Branching on symmetry in a 2-RDM bound: 6 electrons in 5 orbitals of the cation OC[C+](O)Cl with its C3–O4 bond stretched to 2.40 Å

The cation C₂H₄ClO₂⁺ (SMILES OC[C+](O)Cl, with its heavy atoms numbered from the left), with its C3–O4 bond stretched from 1.26 to 2.40 Å. Its heavy atoms lie in the xy plane. We keep 6 electrons in 5 localized RHF/6-31G* orbitals, and freeze the other 42. Filled in the mean field: 1 = σ(C3–O4), 2 = pz(Cl), 3 = p(Cl). Empty: 4 = σ*(C3–O4), 5 = pz(C3).

H = Σ h_pq E_pq + ½ Σ (pq|rs)(E_pq E_rs − δ_qr E_ps), where E_pq = a_p†a_q + b_p†b_q, and a and b annihilate up and down electrons. Our bounds are for this finite model, defined by these rounded integrals, with h_pq = h_qp, (pq|rs) = (qp|rs) = (rs|pq) and all others zero. All energies are in millihartree.
h11 = −2246, h22 = −2611, h33 = −2587, h44 = −1833, h55 = −2172, h13 = −109, h14 = −269, h25 = 59, h34 = 90
(11|11) = 522, (11|22) = 249, (11|33) = 234, (11|44) = 466, (11|55) = 428, (22|22) = 495, (22|33) = 453, (22|44) = 220, (22|55) = 342, (33|33) = 522, (33|44) = 219, (33|55) = 302, (44|44) = 542, (44|55) = 333, (55|55) = 550
(12|12) = 5, (13|13) = 6, (14|14) = 174, (15|15) = 48, (23|23) = 26, (24|24) = 2, (25|25) = 60, (34|34) = 21, (35|35) = 4, (45|45) = 17
(11|13) = 2, (11|14) = 69, (11|25) = 67, (11|34) = 36, (22|13) = 18, (22|14) = 56, (22|25) = −62, (22|34) = −42, (33|13) = 17, (33|14) = 42, (33|25) = −63, (33|34) = −55, (44|13) = −19, (44|14) = −68, (44|25) = 42, (44|34) = 55, (55|13) = 22, (55|14) = 139, (55|25) = 78, (55|34) = 3
(12|15) = 15, (12|23) = 1, (12|24) = 2, (12|35) = 1, (12|45) = 8, (13|14) = 28, (13|25) = 3, (13|34) = −6, (14|25) = 30, (14|34) = −23, (15|23) = 1, (15|24) = 6, (15|35) = 2, (15|45) = 26, (23|24) = −4, (23|35) = −9, (23|45) = 3, (24|35) = 2, (24|45) = 4, (25|34) = 20, (35|45) = 1

We want a narrow window on the energy E of the lowest singlet. Does symmetry help more than further positivity conditions? The variational 2-RDM (two-electron reduced density matrix) lower bound, or bootstrap, is a semidefinite program. Its unknowns are the one- and two-body moments (expectation values), and it minimizes ⟨H⟩ under conditions that the true state meets. The moments that it finds, the minimizer, need not be those of any state. They can be taken real, and averaged over spin rotations and the changes of orbitals' signs that leave H unchanged. We start with the sum rules ⟨N⟩ = 6, ⟨E_pq N⟩ = 6⟨E_pq⟩ and ⟨S²⟩ = 0, and with ⟨O†O⟩ ≥ 0 for every O that removes two electrons (the P condition), adds two (Q) or moves one (G). Our plan from the start is to branch on a symmetry. In the first step we compare that with some cheap conditions, and then we set a target for the gap. At each later step we try further conditions, going on to larger ones, up to a limit, if none gains much. We shortlist them by their results, and from that list keep the cheapest that meets the target, or else the cheapest that gains at least three quarters as much as the best.

For orbital 1, say, α1 = a1†a1, β1 = b1†b1, α1′ = 1 − α1, n1 = E11, m1 = 2 − n1, S1 is its spin, and z1, s1 and d1 project on zero, single and double occupation. A configuration lists the number of electrons in each orbital. The upper bound comes from a trial state, here the lowest singlet eigenvector, at −9746.653. Its main configurations, with their weights rounded down, are 22200 87.7%, 02220 7.3%, 12210 1.2%, 12120 0.85%, 11211 0.70%, 21201 0.61%. Numbers are computed in floating point unless they are called proved. Proved bounds are rounded outwards. Unproved energies and gains can be off by 1 in their last digit, as we round them so that they add up. Working uses the printed numbers, an expectation value given without working uses the unrounded moments, and a 0 may be a small number rounded.

Step 1. P, Q and G give −9749.661, which leaves a gap of 3.008. We show a few of the moments, rounded, in units of 10⁻⁴. We mostly pick ones that differ a lot from the trial state's, or that a test below depends on.
moment | meaning | trial state | minimizer
d5 | pz(C3) doubly occupied | 88 | 148
n5 | electrons in pz(C3) | 347 | 472
m1n5 | holes in σ(C3–O4) times electrons in pz(C3) | 228 | 463
n4n5 | electrons in σ*(C3–O4) times electrons in pz(C3) | 167 | 427
S1·S5 | spin correlation of σ(C3–O4) and pz(C3) | 16 | 50
E41 | an electron from σ(C3–O4) to σ*(C3–O4) | −1096 | −1076
E51² | a pair from σ(C3–O4) to pz(C3) | −874 | −1307
Against the trial state, the minimizer changes the terms of H that move no electrons by +4.68. Among the others, it saves most on moving a pair from σ(C3–O4) to pz(C3) (−2.08), then an electron from σ(C3–O4) to σ*(C3–O4) (−1.51), then two electrons from σ(C3–O4) and pz(Cl) to σ*(C3–O4) and pz(C3) (−1.45).
With K = n4 + n5 electrons excited, ⟨K(K − 1)⟩/⟨K⟩ would be 1 for double excitations alone. It is 0.97 in the trial state and 1.18 in the minimizer, whose excitations come in larger bunches.

To find the numbered tests, we scan thousands of simple inequalities at the minimizer, and pick a few that it breaks, favouring short ones with a large estimated gain.

(1) W = 3 S2·S5 − 5 S1·S5 vanishes unless pz(C3) has an unpaired electron. If only orbital 2 has one too, W ≥ −9/4, and if only 1 has, W ≥ −5/4. If both have, W is −½ in the quartet and −3 or 4 in the doublets. So W ≥ −3 s5.
⟨3 s5 + 3 S2·S5 − 5 S1·S5⟩ = 3(177) + 3(−114) − 5(50) = −61, which is impossible. The trial state gives 127. Mixing in 61/188 ≈ 32% of the trial state would repair it, so alone it can close at most that much of the gap.

Erdahl's T1 condition is ⟨O†O + OO†⟩ ≥ 0 for any sum O of products of three annihilators. The three-body terms cancel. T2 is like T1, but for products of a creator followed by two annihilators. Braces limit O to some orbitals. Three sets in braces give the orbitals for each of O's three factors. We can ask that a few orbitals have a positive reduced density matrix, with only the electron numbers and spins that the other orbitals can complete. Its higher moments are new unknowns, shared with any other condition on those orbitals.
A condition's cost is its number of Lagrange multipliers: one for an equation or inequality, and r(r + 1)/2 for each spin block with r rows, which makes 1000 for P, Q and G. Its least eigenvalue is that of its matrix at the current minimizer, in the moments' units, with a row for each distinct product of operators. Its gain is the rise in the bound when we add it and solve again. A density matrix has a row for each allowed state. Higher moments are chosen to make the least eigenvalue as large as possible, even where kept conditions share them.
To search for good orbitals for a type of condition, we estimate the gains of many choices, solve with up to three of the most promising, and list the best. Other candidates may just take the orbitals of a numbered test. In all we solve with 11 conditions, and list 5.
condition | cost | least eigenvalue | gain
(1) alone | 1 | – | 0.022
density matrix of {1,5} | 15 | −3.0 | 0.013
T2 on {1,4}†{2}{2,5} | 24 | −14 | 0.068
T2 on {1,2} | 39 | 65 | 0.000
T1 on {1}{3,4,5}{1,3,4,5} | 84 | −45 | 0.859

Now consider symmetry. Every term of H changes the number of electrons in {2,5} by an even amount, so an eigenstate can be taken to have a definite parity there, which is that of the number of singly occupied orbitals.
{2,5} is even in the trial state, which requires −s2 + s5 = 0. The minimizer has ⟨−s2 + s5⟩ = −223 + 177 = −46, which shows that it mixes in the other parity.

We can add the density matrix of such a set with both parities, or branch: solve once with only its even states and once with only its odd ones, and take the lower of the two bounds.
orbitals | both parities | even | odd | gain
{2,5} | −9749.661 | −9749.264 | −9557.492 | 0.397
As planned, we branch on {2,5}, which gains less than the best of the conditions above, even though we put a low cap on their cost. Adding all of T1 instead would gain 2.688 at a cost of 875. The odd branch is already above the trial state, so only the even one needs more work, and its gap is 2.611. We set a target of 0.4. From now on, a density matrix keeps only the states that can occur in that branch.

Step 2.
moment | meaning | trial state | minimizer
d5 | pz(C3) doubly occupied | 88 | 132
m1n5 | holes in σ(C3–O4) times electrons in pz(C3) | 228 | 484
n4n5 | electrons in σ*(C3–O4) times electrons in pz(C3) | 167 | 451
S2·S5 | spin correlation of pz(Cl) and pz(C3) | −101 | −128
E51² | a pair from σ(C3–O4) to pz(C3) | −874 | −1307
⟨K(K − 1)⟩/⟨K⟩ is 1.19, against 0.97 in the trial state.

The negative eigenvalues of the whole T1 matrix, over spin orbitals, add up to −751 in those units, with most weight on products of the orbitals 145 (17%), 144 (13%), 125 (11%) and 124 (10%). Those of T2 add up to −4345, led by 4†15 (7%), 5†14 (6%), 4†25 (6%) and 1†14 (6%).

(2) This tests the amplitude for moving an electron from pz(Cl) to pz(C3) with the T2 operators u = b5†a2a5, v = b1†a1a2 and w = b1†a1a5, writing (u,v) for ⟨u†v + vu†⟩.
(u,u) = ⟨α2α5β5′ + α2′α5′β5⟩ = ⟨½ n5 − d5 + ⅔ S2·S5⟩ = ½(457) − 132 + ⅔(−128) ≈ 11.2
(v,v) = ⟨α1β1′α2 + α1′β1α2′⟩ = ⟨½ m1 − z1 + ⅔ S1·S2⟩ = ½(1862) − 803 + ⅔(−51) = 94
(w,w) = ⟨α1β1′α5 + α1′β1α5′⟩ = ⟨½ m1 − z1 + ⅔ S1·S5⟩ = ½(1862) − 803 + ⅔(52) ≈ 163
(u,v) = ⟨a1†b5†b1a5⟩ = ⟨−⅔ S1·S5⟩ = −⅔(52) ≈ −35
(u,w) = ⟨−a1†b5†b1a2⟩ = ⟨⅙ E52m1 − ⅓ E51E12⟩ = ⅙(368) − ⅓(55) = 43
(v,w) = ⟨−a5†a2α1′ + a5†a2β1′⟩ = ⟨⅙ E52m1 − ⅓ E51E12⟩ = ⅙(368) − ⅓(55) = 43
For O = 3u + v − w, (O,O) = 9(11.2) + 94 + 163 + 6(−35) − 6(43) − 2(43) ≈ −196, which is impossible. The trial state gives 122.

(3) This tests the amplitude for moving an electron from σ(C3–O4) to σ*(C3–O4) with the T1 operators u = b1a4a5 and v = a1b1a5.
(u,u) = ⟨β1α4α5 + β1′α4′α5′⟩ = ⟨½ m1 − ¼ m1n4 − ¼ m1n5 + ¼ n4n5 − ⅓ S1·S4 − ⅓ S1·S5 + ⅓ S4·S5⟩ = ½(1862) − ¼(3503) − ¼(484) + ¼(451) − ⅓(−116) − ⅓(52) + ⅓(−55) = 50
(v,v) = ⟨α1β1α5 + α1′β1′α5′⟩ = ⟨½ n5 + z1 − ½ m1n5⟩ = ½(457) + 803 − ½(484) = 789.5
(u,v) = ⟨a4†a1β1′ − a4†a1α5⟩ = ⟨½ E41m1 − ⅙ E41n5 + ⅙ E51E45⟩ = ½(466) − ⅙(−138) + ⅙(−46) ≈ 248
For O = 3u − v, (O,O) = 9(50) + 789.5 − 6(248) = −248.5, which is impossible. The trial state gives 107. So alone it can close at most 248.5/355.5 ≈ 70% of the gap.

Doublet or quartet limits O to that spin.
We solve with 13 conditions, and list 7.
condition | cost | least eigenvalue | gain
(3) alone | 1 | – | 0.230
density matrix of {1,2,5} | 33 | −14 | 0.383
T1 on {1,4,5} | 37 | −43 | 0.451
quartet T2 on {2,4,5} | 45 | −31 | 0.382
(2) for every choice of orbitals | 60 | – | 0.169
T2 on {2,5}†{4}{1,3,4} | 65 | −33 | 0.321
T1 on {1}{3,4,5}{1,3,4,5} | 84 | −44 | 0.728
We keep T1 on {1}{3,4,5}{1,3,4,5}, and the gap falls to 1.883.

Step 3.
moment | meaning | trial state | minimizer
z2 | pz(Cl) empty | 65 | 85
m1n5 | holes in σ(C3–O4) times electrons in pz(C3) | 228 | 374
n4n5 | electrons in σ*(C3–O4) times electrons in pz(C3) | 167 | 303
S2·S5 | spin correlation of pz(Cl) and pz(C3) | −101 | −120
E51² | a pair from σ(C3–O4) to pz(C3) | −874 | −1191

The negative eigenvalues of T1 add up to −453, led by 125 (13%), 145 (12%), 124 (11%) and 144 (9%). Those of T2 add up to −2738, led by 4†15 (6%), 4†25 (6%), 5†14 (6%) and 1†25 (6%).

(4) This tests the amplitude for moving two electrons from pz(Cl) and σ*(C3–O4) to σ(C3–O4) and pz(C3) with the T2 operators u = b2†a2a5, v = b2†a1a4 and w = b1†a2a4.
(u,u) = ⟨α2β2′α5 + α2′β2α5′⟩ = ⟨½ m2 − z2 + ⅔ S2·S5⟩ = 8
(v,v) = ⟨α1β2′α4 + α1′β2α4′⟩ = ⟨½ m1 − ¼ m1m2 − ¼ m1n4 + ¼ m2n4 + ⅓ S1·S2 + ⅓ S1·S4 + ⅓ S2·S4⟩ = 36
(w,w) = ⟨β1′α2α4 + β1α2′α4′⟩ = ⟨½ m2 − ¼ m1m2 + ¼ m1n4 − ¼ m2n4 + ⅓ S1·S2 + ⅓ S1·S4 + ⅓ S2·S4⟩ = 865
(u,v) = ⟨a2†a5†a4a1⟩ = ⟨⅙ E21E54 − ⅙ E51E24⟩ = −11
(u,w) = ⟨−a5†b1†b2a4⟩ = ⟨−⅓ E12E54 − ⅙ E52E14⟩ = 116
(v,w) = ⟨−a2†b2†b1a1⟩ = ⟨−½ E21²⟩ = 25
For O = 8u + 2v − w, (O,O) = 64(8) + 4(36) + 865 + 32(−11) − 16(116) − 4(25) = −787, which is impossible. The trial state gives 196. So alone it can close at most 787/983 ≈ 80% of the gap.

(5) This tests the amplitude for moving an electron from σ(C3–O4) to σ*(C3–O4) with the T1 operators u = b1a2a5, v = a2b4a5, w = a2a4b5 and x = a1a5b5.
(u,u) = ⟨β1α2α5 + β1′α2′α5′⟩ = ⟨½ n5 + ¼ m1m2 − ¼ m1n5 − ¼ m2n5 − ⅓ S1·S2 − ⅓ S1·S5 + ⅓ S2·S5⟩ = 5
(v,v) = ⟨α2β4α5 + α2′β4′α5′⟩ = ⟨½ m2 − ¼ m2n4 − ¼ m2n5 + ¼ n4n5 − ⅓ S2·S4 + ⅓ S2·S5 − ⅓ S4·S5⟩ = 18
(w,w) = ⟨α2α4β5 + α2′α4′β5′⟩ = ⟨½ m2 − ¼ m2n4 − ¼ m2n5 + ¼ n4n5 + ⅓ S2·S4 − ⅓ S2·S5 − ⅓ S4·S5⟩ = 110
(x,x) = ⟨α1α5β5 + α1′α5′β5′⟩ = ⟨½ m1 + d5 − ½ m1n5⟩ = 867
(u,v) = ⟨b4†b1α2′ − b4†b1α5⟩ = ⟨⅓ E41m2 − ⅓ E41n5 − ⅙ E42E21 − ⅙ E51E45⟩ = 13
(u,w) = ⟨a4†b5†b1a5⟩ = ⟨⅙ E41n5 + ⅓ E51E45⟩ = −37
(u,x) = ⟨a1†b5†b1a2⟩ = ⟨−⅙ E52m1 + ⅓ E51E12⟩ = −33
(v,w) = ⟨−a4†b5†b4a5⟩ = ⟨⅔ S4·S5⟩ = −22
(v,x) = ⟨−a1†b5†b4a2⟩ = ⟨−⅓ E12E54 − ⅙ E52E14⟩ = 116
(w,x) = ⟨a1†a5†a4a2⟩ = ⟨⅙ E12E54 − ⅙ E52E14⟩ = −126
For O = 6u − 4v + 2w + x, (O,O) = 36(5) + 16(18) + 4(110) + 867 − 48(13) + 24(−37) + 12(−33) − 16(−22) − 8(116) + 4(−126) = −1213, which is impossible. The trial state gives 469.

T2′ extends T2 by letting each of its two squares add its own single annihilators, on any of the same orbitals, to O.
We solve with 15 conditions, and list 8.
condition | cost | least eigenvalue | gain
(4) alone | 1 | – | 0.152
quartet T2 on {1,2} | 3 | 68 | 0.000
(4) with any coefficients | 6 | −12 | 0.155
(5) with any coefficients | 10 | −21 | 0.346
T1 on {1,4,5} | 37 | −3.7 | 0.007
T2 on {4,5}†{5}{1,2} | 46 | −7.9 | 0.084
density matrix of {1,4,5} | 77 | −4.7 | 0.600
T2′ on {1,2} | 81 | 46 | 0.000
The last addition has cut the gain of T1 on {1,4,5} from 0.451 to 0.007. We keep the density matrix of {1,4,5}, and the gap falls to 1.283.

Step 4.
moment | meaning | trial state | minimizer
n5 | electrons in pz(C3) | 347 | 393
m1n5 | holes in σ(C3–O4) times electrons in pz(C3) | 228 | 295
m2n5 | holes in pz(Cl) times electrons in pz(C3) | 429 | 473
E41n5 | an electron from σ(C3–O4) to σ*(C3–O4), times electrons in pz(C3) | −69 | −128
E41E52 | electrons from σ(C3–O4) to σ*(C3–O4) and from pz(Cl) to pz(C3) | −1167 | −1376
Against the trial state, the minimizer changes the terms of H that move no electrons by +3.01. Among the others, it saves most on moving two electrons from σ(C3–O4) and pz(Cl) to σ*(C3–O4) and pz(C3) (−1.19), then an electron from σ(C3–O4) to σ*(C3–O4) (−1.19), then an electron from pz(Cl) to pz(C3) (−0.65).

The negative eigenvalues of T1 add up to −214, led by 124 (15%), 125 (13%), 145 (12%) and 245 (11%). Those of T2 add up to −1139, led by 4†15 (7%), 1†14 (6%), 1†25 (5%) and 1†24 (5%).

(6) This tests the amplitude for moving a pair from σ(C3–O4) to pz(C3) with the T2 operators u = b1†a2a5, v = b4†a2a5, w = b5†a2a4 and x = b5†a1a2.
(u,u) = ⟨β1′α2α5 + β1α2′α5′⟩ = ⟨½ m2 − ¼ m1m2 + ¼ m1n5 − ¼ m2n5 + ⅓ S1·S2 + ⅓ S1·S5 + ⅓ S2·S5⟩ = 32
(v,v) = ⟨α2β4′α5 + α2′β4α5′⟩ = ⟨½ n5 + ¼ m2n4 − ¼ m2n5 − ¼ n4n5 + ⅓ S2·S4 + ⅓ S2·S5 + ⅓ S4·S5⟩ = 27
(w,w) = ⟨α2α4β5′ + α2′α4′β5⟩ = ⟨½ n4 − ¼ m2n4 + ¼ m2n5 − ¼ n4n5 + ⅓ S2·S4 + ⅓ S2·S5 + ⅓ S4·S5⟩ = 948
(x,x) = ⟨α1α2β5′ + α1′α2′β5⟩ = ⟨1 − ½ m1 − ½ m2 − ½ n5 + ¼ m1m2 + ¼ m1n5 + ¼ m2n5 + ⅓ S1·S2 + ⅓ S1·S5 + ⅓ S2·S5⟩ = 8886
(u,v) = ⟨b4†b1α2′ − b4†b1α5⟩ = ⟨⅓ E41m2 − ⅓ E41n5 − ⅙ E42E21 − ⅙ E51E45⟩ = 13
(u,w) = ⟨−a5†b5†b1a4⟩ = ⟨−½ E51E54⟩ = −31
(u,x) = ⟨a5†b5†b1a1⟩ = ⟨½ E51²⟩ = −493
(v,w) = ⟨−a5†b5†b4a4⟩ = ⟨−½ E54²⟩ = −134
(v,x) = ⟨a5†b5†b4a1⟩ = ⟨½ E51E54⟩ = 31
(w,x) = ⟨−a4†a1 + a4†a1α2′ + a4†a1β5⟩ = ⟨−½ E41 + ⅙ E41m2 + ⅓ E41n5 + ⅙ E42E21 + ⅙ E51E45⟩ = 483
For O = 17u − 15v − 2w + x, (O,O) = 289(32) + 225(27) + 4(948) + 8886 − 510(13) − 68(−31) + 34(−493) + 60(−134) − 30(31) − 4(483) = −4185, which is impossible. The trial state gives 1472. So alone it can close at most 4185/5657 ≈ 74% of the gap.

(7) This tests the amplitude for moving an electron from σ(C3–O4) to σ*(C3–O4) with the T1 operators u = a2b4a5, v = b1a2a5, w = a1b2a5 and x = a1a5b5.
(u,u) = ⟨α2β4α5 + α2′β4′α5′⟩ = ⟨½ m2 − ¼ m2n4 − ¼ m2n5 + ¼ n4n5 − ⅓ S2·S4 + ⅓ S2·S5 − ⅓ S4·S5⟩ = 21
(v,v) = ⟨β1α2α5 + β1′α2′α5′⟩ = ⟨½ n5 + ¼ m1m2 − ¼ m1n5 − ¼ m2n5 − ⅓ S1·S2 − ⅓ S1·S5 + ⅓ S2·S5⟩ = 16
(w,w) = ⟨α1β2α5 + α1′β2′α5′⟩ = ⟨½ n5 + ¼ m1m2 − ¼ m1n5 − ¼ m2n5 − ⅓ S1·S2 + ⅓ S1·S5 − ⅓ S2·S5⟩ = 105
(x,x) = ⟨α1α5β5 + α1′α5′β5′⟩ = ⟨½ m1 + d5 − ½ m1n5⟩ = 894
(u,v) = ⟨b4†b1α2′ − b4†b1α5⟩ = ⟨⅓ E41m2 − ⅓ E41n5 − ⅙ E42E21 − ⅙ E51E45⟩ = 13
(u,w) = ⟨a2†b4†b2a1⟩ = ⟨−⅙ E41m2 + ⅓ E42E21⟩ = 16
(u,x) = ⟨−a1†b5†b4a2⟩ = ⟨−⅓ E12E54 − ⅙ E52E14⟩ = 111
(v,w) = ⟨−a1†b2†b1a2⟩ = ⟨⅔ S1·S2⟩ = −27
(v,x) = ⟨a1†b5†b1a2⟩ = ⟨−⅙ E52m1 + ⅓ E51E12⟩ = −36
(w,x) = ⟨b5†b2α1′ − b5†b2α5⟩ = ⟨−½ E52n5 + ⅓ E52m1 − ⅙ E51E12⟩ = 174
For O = 9u − 8v − 2w − x, (O,O) = 81(21) + 64(16) + 4(105) + 894 − 144(13) − 36(16) − 18(111) + 32(−27) + 16(−36) + 4(174) = −1151, which is impossible. The trial state gives 366. So alone it can close at most 1151/1517 ≈ 76% of the gap.

We solve with 19 conditions, and list 11.
condition | cost | least eigenvalue | gain
(6) alone | 1 | – | 0.090
(7) alone | 1 | – | 0.100
(6) with any coefficients | 10 | −8.6 | 0.093
(5) with any coefficients | 10 | −9.3 | 0.069
density matrix of {1,2} | 15 | 7.3 | 0.000
T1 on {5}{1,4}{2,5} | 24 | −16 | 0.134
T1 on {1,3,4} | 37 | −9.7 | 0.157
quartet T2 on {1,2,5} | 45 | −3.2 | 0.004
density matrices of {1,2,5} and {1,3,4} | 82 | −6.7 | 0.524
density matrix of {1,2,4,5} | 154 | −9.5 | 1.106
quartet T2 on {1,2,5}†{1,4,5}{2,4,5} | 171 | −10 | 0.165
We keep the density matrix of {1,2,4,5}, and the gap falls to 0.177.

That meets the target. Without branching, the same additions and the density matrix of {2,5} with both parities would leave 0.281. For comparison, the even branch would leave 0.302 with all of T1 at a cost of 875, or 0.002 with all of T2′ at a cost of 10455.

For the conditions that we kept, the Lagrange multipliers write H as a constant plus terms with nonnegative expectation values (a sum-of-squares certificate, too long to print). Rounding them and the trial state, checking in exact arithmetic and rounding the result outwards proves that the odd branch is at least −9557.492, and that −9746.830 ≤ E ≤ −9746.652.
Evaluating the certificate in the trial state shows where the remaining gap is, rounded so as to add up: 0.004 in P, 0.057 in Q, 0.081 in G, 0.004 in the density matrix of {1,4,5} and 0.031 in the density matrix of {1,2,4,5}. The other conditions have under 0.001 each.